Bounds on the pair-binding energy of an 11-site piece of the triangular lattice in the attractive Hubbard model

The sites, with one orbital each, lie on a triangular grid:

         1
   2   3   4   5
 6   7       8   9
      10  11

The 16 nearest-neighbour bonds are 2–3–4–5, 6–7, 8–9, 10–11, 1–3, 1–4, 2–6, 2–7, 3–7, 4–8, 5–8, 5–9, 7–10 and 8–11. The Hamiltonian is H = −Σ tᵢⱼhᵢⱼ + U Σ nᵢ↑nᵢ↓, where hᵢⱼ = Σσ (c†ᵢσ cⱼσ + h.c.) hops along a bond. The hopping tᵢⱼ is 0.5 on 2–3 and 4–5, and 1 on the other bonds, with U = −8.

E(N) is the lowest energy of this finite lattice model with N electrons and any spin. We bound Δ = E(14) + E(12) − 2E(13).

Bounds are rounded outwards (lower ones down, upper ones up). Differences and percentages come from the printed numbers.

The one-electron levels are −2.9305, −2.3550, −1.5754, −0.9766, 0.1538, 0.7397, 0.7448, 1.0737, 1.2883, 1.6640 and 2.1733, so 13 free electrons leave an open shell, with one in the orbital at 0.7448. Site by site, the frontier orbital is (0.68, −0.11, −0.25, −0.25, −0.11, 0.39, −0.18, −0.18, 0.39, 0.11, 0.11) at 0.7448.

energy | N = 12 | N = 13 | N = 14 | second difference
free electrons | −13.8880 | −13.1432 | −12.3984 | 0.0000
least interaction energy | −48 | −48 | −56 | −8
best determinant found (upper bounds) | −50.787 | −52.137 | −58.543 | −5.056
Lanczos vector (upper bounds) | −52.148 | −53.564 | −59.656 | −4.676

The Lanczos vectors have spins 0, 1/2 and 0. To prove Δ < 0, a lower bound on E(13) must exceed the mean of its neighbours' upper bounds, −55.902. For each N we minimize ⟨H⟩ over moments for which ⟨A†B⟩ is a positive semidefinite matrix and ⟨A†(Σnᵢ − N)⟩ = 0, averaging over the symmetry (2↔5, 3↔4, 6↔9, 7↔8, 10↔11), and verify the dual solution in interval arithmetic. For N = 13 every multiplet has a member with total Sᶻ = ½, so that is fixed too. Rung 0 draws A and B from 1, cᵢσ, nᵢ, nᵢ↑nᵢ↓, cᵢ↑cᵢ↓ and the spins Sᵢ, and each later rung adds a family, all together with adjoints, spin-rotated images and i ↔ j.

rung | added | most moments | seconds | E(12) ≥ | E(13) ≥ | E(14) ≥ | Δ ≥ | Δ ≤
0 | – | 393 | 0.4 | −61.889 | −61.144 | −68.399 | −23.160 | 10.484
1 | nᵢ↓cᵢ↑ on the 11 sites | 563 | 0.6 | −53.608 | −55.704 | −60.860 | −7.340 | −0.396
2 | c†ⱼ↓cᵢ↑cᵢ↓ on the 16 bonds | 1564 | 4.2 | −53.185 | −55.216 | −60.546 | −6.603 | −1.372
3 | nᵢcⱼ↑ on the 16 bonds | 3221 | 17 | −52.469 | −54.422 | −59.915 | −5.256 | −2.960

Rung 1 is the first to prove Δ < 0, so no chemical potential makes N = 13 the ground state. Moving one electron between two separate copies that hold 13 each lowers their total energy by 2.960 to 5.256. The last brackets on the three energies are 0.321, 0.858 and 0.259 wide, which makes that on Δ 2.296 wide, or 49% of the trial states' |Δ|.

Rung 2 gives these bounds when it is told less about the sector. With only the mean number fixed, it admits an equal mixture of 12 and 14 electrons, so no list of operators could prove Δ < 0.

rung 2 with | E(12) ≥ | E(13) ≥ | E(14) ≥ | Δ ≥ | Δ ≤
no condition on Sᶻ | −53.185 | −56.890 | −60.546 | −6.603 | 1.976
only ⟨Σnᵢ⟩ = N | −53.185 | −56.890 | −60.546 | −6.603 | 1.976

These are some of the last rung's uncertified moments, with the symmetry-averaged trial states' in brackets.

moment | N = 12 | N = 13 | N = 14
⟨n₁⟩ | 1.186 (1.185) | 1.284 (1.484) | 1.431 (1.440)
⟨n₂⟩ | 0.924 (0.900) | 1.020 (0.876) | 1.250 (1.202)
⟨n₃⟩ | 1.003 (1.049) | 1.022 (0.901) | 1.109 (1.160)
⟨n₆⟩ | 1.218 (1.176) | 1.440 (1.483) | 1.501 (1.459)
⟨n₇⟩ | 0.967 (0.922) | 0.966 (0.897) | 0.966 (0.903)
⟨n₁₀⟩ | 1.295 (1.361) | 1.410 (1.601) | 1.459 (1.556)
Σ⟨nᵢ↑nᵢ↓⟩ | 5.532 (5.555) | 5.702 (5.669) | 6.602 (6.622)

Around other electron numbers, rung 2 gives:

N | E(N) ≥ | E(N) ≤ | Δ ≥ | trial Δ | Δ ≤
9 | −39.737 | −38.419 | – | – | –
10 | −45.565 | −44.457 | 1.541 | 4.417 | 6.633
11 | −47.636 | −46.078 | −6.594 | −4.449 | −1.333
12 | −53.185 | −52.148 | 1.444 | 4.654 | 6.728
13 | −55.216 | −53.564 | −6.603 | −4.676 | −1.372
14 | −60.546 | −59.656 | 1.572 | 4.794 | 6.574
15 | −62.524 | −60.954 | −6.359 | −4.807 | −1.667
16 | −67.721 | −67.059 | 2.056 | 4.901 | 6.225
17 | −69.538 | −68.263 | – | – | –